An exotic atom with one p̄, three K⁻ and one μ⁻ around a charge 5

One p̄, three K⁻ and one μ⁻, with masses rounded to 9, 14/3 and 1, move in the continuum around a fixed point charge, with Coulomb forces alone: H = Σ (pᵢ²/(2mᵢ) − 5/rᵢ) + Σ 1/rᵢⱼ. The K⁻ are bosons. Bound the lowest energy E.

Final and intermediate bounds are rounded outwards (lower ones down, upper ones up). Gaps come from the printed bounds.

1. No repulsion. The 1s orbitals have exponents 45, 70/3 and 5 and energies −225/2, −175/3 and −25/2, so E ≥ −225/2 − 3·(175/3) − 25/2 = −300.

2. Pair projections. By Cauchy–Schwarz, 1/rᵢⱼ is at least 1/⟨rᵢⱼ⟩ times the projector on both being in 1s. For 1s exponents a and b, ⟨r⟩ = 3/(2a) + 3/(2b) − (3a² + 7ab + 3b²)/(2(a + b)³). With lengths in units of 1/5:
p̄K⁻: ⟨r⟩ = 3/18 + 3/(28/3) − (3·9² + 7·9·(14/3) + 3·(14/3)²)/(2·(41/3)³) ≤ 0.3702, and 5/0.3702 ≥ 13.50
p̄μ⁻: ⟨r⟩ = 3/18 + 3/2 − (3·9² + 7·9 + 3·1²)/(2·10³) ≤ 1.513, and 5/1.513 ≥ 3.30
K⁻K⁻: ⟨r⟩ = 35/(16·(14/3)) ≤ 0.4688, and 5/0.4688 ≥ 10.66
K⁻μ⁻: ⟨r⟩ = 3/(28/3) + 3/2 − (3·(14/3)² + 7·(14/3) + 3·1²)/(2·(17/3)³) ≤ 1.544, and 5/1.544 ≥ 3.23
Leaving 1s costs at least 84.3 for p̄, 43.7 for K⁻ and 9.3 for μ⁻. The projectors commute, so it's enough to list the extra energy by how many of each species stay in 1s:
(1, 3, 1): 3·13.50 + 3.30 + 3·10.66 + 3·3.23 = 85.47
(1, 3, 0): 9.3 + 3·13.50 + 3·10.66 = 81.78
(1, 2, 1): 43.7 + 2·13.50 + 3.30 + 10.66 + 2·3.23 = 91.12
(1, 2, 0): 43.7 + 9.3 + 2·13.50 + 10.66 = 90.66
(0, 3, 1): 84.3 + 3·10.66 + 3·3.23 = 125.97
In all other cases the excitations alone cost more than the first row. The least is at (1, 3, 0), so E ≥ −300 + 81.78 ≥ −218.3.

3. A trial state. The orbital e^(−ar) has ⟨p²⟩ = a² and ⟨1/r⟩ = a, and repels e^(−br) by ab(a² + 3ab + b²)/(a + b)³. Use e^(−43r) for p̄, e^(−17r) for K⁻ and e^(−r) for μ⁻.
p̄: 43²/18 − 5·43 ≤ −112.2
K⁻: 17²/(28/3) − 5·17 ≤ −54.0
μ⁻: 1²/2 − 5 = −4.5
p̄K⁻: ⟨1/r⟩ = 43·17·(43² + 3·43·17 + 17²)/60³ ≤ 14.66
p̄μ⁻: ⟨1/r⟩ = 43·(43² + 3·43 + 1²)/44³ ≤ 1.00
K⁻K⁻: ⟨1/r⟩ = 5·17/8 ≤ 10.63
K⁻μ⁻: ⟨1/r⟩ = 17·(17² + 3·17 + 1²)/18³ ≤ 1.00
E ≤ −112.2 − 3·54.0 − 4.5 + 3·14.66 + 1.00 + 3·10.63 + 3 ≤ −198.8.

Result: −218.3 ≤ E ≤ −198.8. The gap is 19.3% of the trial energy's rise above step 1, 101.2. The trial orbitals correspond to charges of about 4.78 for p̄, 3.64 for K⁻ and 1.00 for μ⁻. Step 2 is limited by the escape of one μ⁻ from 1s, which saves 3.69 against (1, 3, 1).

Second case. One p̄, three K⁻ and one μ⁻, with masses rounded to 9, 14/3 and 1, move in the continuum around a fixed point charge, with Coulomb forces alone: H = Σ (pᵢ²/(2mᵢ) − 6/rᵢ) + Σ 1/rᵢⱼ.

1. No repulsion. The 1s orbitals have exponents 54, 28 and 6 and energies −162, −84 and −18, so E ≥ −162 − 3·84 − 18 = −432.

2. Pair projections. With lengths in units of 1/6:
p̄K⁻: ⟨r⟩ = 3/18 + 3/(28/3) − (3·9² + 7·9·(14/3) + 3·(14/3)²)/(2·(41/3)³) ≤ 0.3702, and 6/0.3702 ≥ 16.20
p̄μ⁻: ⟨r⟩ = 3/18 + 3/2 − (3·9² + 7·9 + 3·1²)/(2·10³) ≤ 1.513, and 6/1.513 ≥ 3.96
K⁻K⁻: ⟨r⟩ = 35/(16·(14/3)) ≤ 0.4688, and 6/0.4688 ≥ 12.79
K⁻μ⁻: ⟨r⟩ = 3/(28/3) + 3/2 − (3·(14/3)² + 7·(14/3) + 3·1²)/(2·(17/3)³) ≤ 1.544, and 6/1.544 ≥ 3.88
Leaving 1s costs at least 121.5 for p̄, 63 for K⁻ and 13.5 for μ⁻.
(1, 3, 1): 3·16.20 + 3.96 + 3·12.79 + 3·3.88 = 102.57
(1, 3, 0): 13.5 + 3·16.20 + 3·12.79 = 100.47
(1, 2, 1): 63 + 2·16.20 + 3.96 + 12.79 + 2·3.88 = 119.91
(1, 2, 0): 63 + 13.5 + 2·16.20 + 12.79 = 121.69
(0, 3, 1): 121.5 + 3·12.79 + 3·3.88 = 171.51
In all other cases the excitations alone cost more than the first row. The least is at (1, 3, 0), so E ≥ −432 + 100.47 ≥ −331.6.

3. A trial state. Use e^(−52r) for p̄, e^(−22r) for K⁻ and e^(−2r) for μ⁻.
p̄: 52²/18 − 6·52 ≤ −161.7
K⁻: 22²/(28/3) − 6·22 ≤ −80.1
μ⁻: 2²/2 − 6·2 = −10
p̄K⁻: ⟨1/r⟩ = 52·22·(52² + 3·52·22 + 22²)/74³ ≤ 18.69
p̄μ⁻: ⟨1/r⟩ = 52·2·(52² + 3·52·2 + 2²)/54³ ≤ 2.00
K⁻K⁻: ⟨1/r⟩ = 5·22/8 = 13.75
K⁻μ⁻: ⟨1/r⟩ = 22·2·(22² + 3·22·2 + 2²)/24³ ≤ 1.98
E ≤ −161.7 − 3·80.1 − 10 + 3·18.69 + 2.00 + 3·13.75 + 3·1.98 ≤ −306.7.

Result: −331.6 ≤ E ≤ −306.7. The gap is 19.9% of the trial energy's rise above step 1, 125.3. The trial orbitals correspond to charges of about 5.78 for p̄, 4.71 for K⁻ and 2.00 for μ⁻. Step 2 is limited by the escape of one μ⁻ from 1s, which saves 2.1 against (1, 3, 1).

Third case. One p̄, three K⁻ and one μ⁻, with masses rounded to 9, 14/3 and 1, move in the continuum around a fixed point charge, with Coulomb forces alone: H = Σ (pᵢ²/(2mᵢ) − 12/rᵢ) + Σ 1/rᵢⱼ.

1. No repulsion. The 1s orbitals have exponents 108, 56 and 12 and energies −648, −336 and −72, so E ≥ −648 − 3·336 − 72 = −1728.

2. Pair projections. With lengths in units of 1/12:
p̄K⁻: ⟨r⟩ = 3/18 + 3/(28/3) − (3·9² + 7·9·(14/3) + 3·(14/3)²)/(2·(41/3)³) ≤ 0.3702, and 12/0.3702 ≥ 32.41
p̄μ⁻: ⟨r⟩ = 3/18 + 3/2 − (3·9² + 7·9 + 3·1²)/(2·10³) ≤ 1.513, and 12/1.513 ≥ 7.93
K⁻K⁻: ⟨r⟩ = 35/(16·(14/3)) ≤ 0.4688, and 12/0.4688 ≥ 25.59
K⁻μ⁻: ⟨r⟩ = 3/(28/3) + 3/2 − (3·(14/3)² + 7·(14/3) + 3·1²)/(2·(17/3)³) ≤ 1.544, and 12/1.544 ≥ 7.77
Leaving 1s costs at least 486 for p̄, 252 for K⁻ and 54 for μ⁻.
(1, 3, 1): 3·32.41 + 7.93 + 3·25.59 + 3·7.77 = 205.24
(1, 3, 0): 54 + 3·32.41 + 3·25.59 = 228
(1, 2, 1): 252 + 2·32.41 + 7.93 + 25.59 + 2·7.77 = 365.88
(0, 3, 1): 486 + 3·25.59 + 3·7.77 = 586.08
In all other cases the excitations alone cost more than the first row. The least is at (1, 3, 1), so E ≥ −1728 + 205.24 ≥ −1522.8.

3. A trial state. Use e^(−105r) for p̄, e^(−50r) for K⁻ and e^(−8r) for μ⁻.
p̄: 105²/18 − 12·105 = −647.5
K⁻: 50²/(28/3) − 12·50 ≤ −332.1
μ⁻: 8²/2 − 12·8 = −64
p̄K⁻: ⟨1/r⟩ = 105·50·(105² + 3·105·50 + 50²)/155³ ≤ 41.28
p̄μ⁻: ⟨1/r⟩ = 105·8·(105² + 3·105·8 + 8²)/113³ ≤ 7.93
K⁻K⁻: ⟨1/r⟩ = 5·50/8 = 31.25
K⁻μ⁻: ⟨1/r⟩ = 50·8·(50² + 3·50·8 + 8²)/58³ ≤ 7.72
E ≤ −647.5 − 3·332.1 − 64 + 3·41.28 + 7.93 + 3·31.25 + 3·7.72 ≤ −1459.1.

Result: −1522.8 ≤ E ≤ −1459.1. The gap is 23.7% of the trial energy's rise above step 1, 268.9. The trial orbitals correspond to charges of about 11.7 for p̄, 10.7 for K⁻ and 8.00 for μ⁻.